The saturation field of a spin-(1, ½) Heisenberg strip with two sites, one triangle and five squares per cell

Each cell n ∈ ℤ has spins aₙ and bₙ of lengths 1 and ½ (ħ = 1), and

H = H₀ − h Sᶻ_total, with H₀ = Σₙ [aₙ·aₙ₊₁ + aₙ·bₙ₊₁ + bₙ·aₙ₊₂ + aₙ·aₙ₊₂ + 2 bₙ·bₙ₊₁].

Bracket h_sat, the least h at which the polarized state is a ground state.

Upper bounds are rounded up.

The polarized state has ⟨H₀⟩ = 2 × 1 + 2 × 1/2 + 2 × 1/4 = 3.5 per cell. A magnon (one spin lowered by a step) of momentum k costs an eigenvalue of h + T, where the Hermitian matrix T has

T_aa = −5 + 2 cos k + 2 cos 2k, T_bb = −4 + 2 cos k, T_ab = 0.5√2 (e^(ik) + e^(−2ik)).

With u = cos k, det(h + T) = h² + 4u²h + 4uh − 11h + 4u³ − 12u² − 19u + 27. This is h(h − 3) at k = 0 and (h − 6)(h − 5) at k = π. Over all k, the largest root in h occurs at k ≈ 0.617π. Below it a magnon lowers the energy, so h_sat ≥ h₁ ≈ 7.813638.

For each spin let ν = s − Sᶻ and β = S⁺/√(2s). Then, summing the quadratic form over sites, H = const + β†(h + T)β + V, with

V = Σₙ [ν(aₙ)ν(aₙ₊₁) + ν(aₙ)ν(bₙ₊₁) + ν(bₙ)ν(aₙ₊₂) + ν(aₙ)ν(aₙ₊₂) + 2 ν(bₙ)ν(bₙ₊₁) + (h − 5) ν(aₙ)(ν(aₙ) − 1)/2].

Every part is nonnegative at h₁, so h_sat = h₁ exactly.

For comparison, H is the sum of the translates of

K = (1/2) (a₁·a₂ + a₂·a₃) + a₁·b₂ + b₁·a₃ + a₁·a₃ + 2 b₁·b₂ − h[(1/3) (aᶻ₁ + aᶻ₂ + aᶻ₃) + (1/2) (bᶻ₁ + bᶻ₂)],

whose polarized state lies below all its states with 1, 2, 3 and 4 magnons beyond h ≈ 9.7913, 8.310, 6.768 and 5.196 respectively (no larger number needs more than the highest of these), so h_sat ≤ 9.792. Adding to K the best terms that cancel between translates gives 7.81364.

With coupling g on bₙ·bₙ₊₁, the cluster b₁…b₄ confirms each h₁ as h_sat to 0.00001:

g | h₁ | reached at
−2 | 7.4648 | k ≈ 0.589π
0.5 | 7.6019 | k ≈ 0.598π
1 | 7.6527 | k ≈ 0.602π
3 | 8.1866 | k ≈ 0.672π
4 | 10 | k = π
6 | 14 | k = π